A bulk donor with Rashba coupling, in a Zeeman field

In effective atomic units, H = ½p² + 0.6(σ_xp_y − σ_yp_x) − ½σ_z − 1/r, with Pauli matrices σ. Enclose E, the lowest level with J_z = L_z + σ_z/2 = −1/2 and odd parity in z, in the 3D continuum.

Bounds, including intermediate ones, are rounded outwards (lower ones down, upper ones up). Gaps and percentages come from the printed numbers.

Without the attraction, H₀ has the lowest band ½p² − √((0.6p_y)² + (0.6p_x)² + 0.5²). At its minimum the spin lies along the field, and the energy is E₀ = −0.5.

Absorbing the coupling into a matrix gauge field costs at most (0.36 + 0.36)/2, so the diamagnetic inequality in z > 0 gives E ≥ −0.125 − 0.36 − 0.5 = −0.985. Giving 0.26p² to the attraction puts its lowest level in this sector, n = 2, at −0.125/0.52. Then the band of H₀ − 0.26p² starts at −0.6²/0.96 − 0.48·0.5²/0.72 = −13/24. Together, E ≥ −0.78206. From above, the trial function r e^(−λr) with nℓ, m, spin = 2p, 0, ↓ has ⟨H⟩ = 0.5λ² − 0.5λ + 0.5, and λ = 0.5 gives E ≤ 0.375.

To prove E ≥ ε, show that H − ε has no negative eigenvalue. For a share t of the kinetic energy, write H − ε = [t(p² + λ²)/2 − 1/r] + W. The bracket is diagonal in the Sturmians, which are Coulomb functions with the common exponent λ and ⟨1/r⟩ = 1. Its entries are tλn − 1, with n = radial nodes + ℓ + 1, so only the first few are negative. If W ≥ 0, then W ≥ WP(PWP)⁻¹PW for any projector P (Aronszajn), and with P on a few Sturmians that leaves a finite matrix. For one function φ, with w = ⟨s, Wφ⟩ on each Sturmian s, the determinant changes sign, so that one negative eigenvalue is lifted, if ⟨φ, Wφ⟩ + Σw²/(tλn − 1) < 0. Sturmians left out of a table have w = 0.

Take t = 0.45, λ = 0.8 and ε = −0.663. Then the band of H₀ − 0.225p² starts at −0.6²/1.1 − 0.55·0.5²/0.72 ≥ −0.51825. That is at least ε + tλ²/2 = −0.519, so W ≥ 0. For the single Sturmian φ with nℓ, m, spin = 2p, 0, ↓,
  Wφ = [0.88/r + 0.343 + 0.6(σ_xp_y − σ_yp_x) − ½σ_z]φ.
The table has each operator's element between s and φ at λ = 1. By scaling, w is their sum with the weights 0.343/0.8 = 0.42875, 0.6 and −0.5/0.8 = −0.625, plus 0.88 for s = φ.
s (nℓ, m, spin) | overlap | σ_xp_y − σ_yp_x | σ_z | w | tλn − 1 | w²/(tλn − 1)
2p, 0, ↓ | 2 | 0 | −2 | 2.988 | −0.28 | −31.89
3p, 0, ↓ | −1 | 0 | 1 | −1.054 | 0.08 | 13.89
3d, −1, ↑ | 0 | −√2 | 0 | −0.8485 | 0.08 | 8.999
The last column and ⟨φ, Wφ⟩ = 2.988 add up to −6.0 < 0. That lifts the bracket's only negative entry, so E ≥ −0.663.

Now P takes all Sturmians with n ≤ N. The upper bound is Rayleigh–Ritz's in the same shells, with its own λ, and both are checked in interval arithmetic.
N | functions | λ | t | lower | upper | gap/binding | seconds, given λ
2 | 1 | 0.75 | 0.48 | −0.67 | 0.38 | 11 | 0.009
3 | 3 | 0.75 | 0.43 | −0.635 | −0.579 | 0.57 | 0.009
4 | 6 | 0.65 | 0.42 | −0.6021 | −0.5921 | 0.10 | 0.01
6 | 15 | 0.65 | 0.41 | −0.59773 | −0.59728 | 0.0046 | 0.009
8 | 28 | 0.65 | 0.41 | −0.5975674 | −0.597551 | 1.7e-4 | 0.01
11 | 55 | 0.65 | 0.41 | −0.597561590 | −0.597561477 | 1.2e-6 | 0.01
15 | 105 | 0.65 | 0.41 | −0.597561523617 | −0.597561523534 | 8.5e-10 | 0.02
The binding energy obeys 0.097561523534 ≤ E₀ − E ≤ 0.097561523617, and relative gaps use its lower end. The earlier lower bounds fall short of the best upper one by 397% (diamagnetic inequality), 189% (shared kinetic energy) and 67% (one-function projection).

Perturbation theory from −1/8 adds 0.5 at first order, and −0.36 (ℓ = 2) at second order. Its total, 0.015, is above the best upper bound by 628% of the binding energy.

Keeping only the lowest angular momenta, at N = 8 and the same λ, with t searched afresh:
max ℓ | its weight in ψ at N = 15 (uncertified) | lower | upper
1 | 0.0395 | −0.66 | 0.38
2 | 0.8809 | −0.640 | −0.579
3 | 0.0232 | −0.6016 | −0.5922
4 | 0.0530 | −0.5999 | −0.5964
5 | 0.0015 | −0.59770 | −0.59729

The best Ritz function's moments (uncertified), with the first trial's in brackets, are ⟨1/r⟩ ≈ 0.187 (0.250), ⟨r⟩ ≈ 6.28 (5.00), ⟨σ_xp_y − σ_yp_x⟩ ≈ −0.227 (0) and ⟨σ_z⟩ ≈ 0.872 (−1.00).

Other levels, bounded the same way:
sector | level | lower | upper | level − E ≥ | ≤
J_z = 1/2, even in z | 1 | −1.142874 | −1.142873 | −0.545313 | −0.545311
J_z = −1/2, even in z | 1 | −0.803065 | −0.803064 | −0.205504 | −0.205502
J_z = 3/2, even in z | 1 | −0.716920 | −0.716919 | −0.119359 | −0.119357

Varying the Zeeman field:
Zeeman field | E₀ | binding at least | at most
0 | −0.18 | 0.175299 | 0.175300
0.25 | −0.2668 | 0.146257 | 0.146258
0.5 | −0.5 | 0.097561 | 0.097562
1 | −1 | 0.070981 | 0.070983
2 | −2 | 0.062146 | 0.062149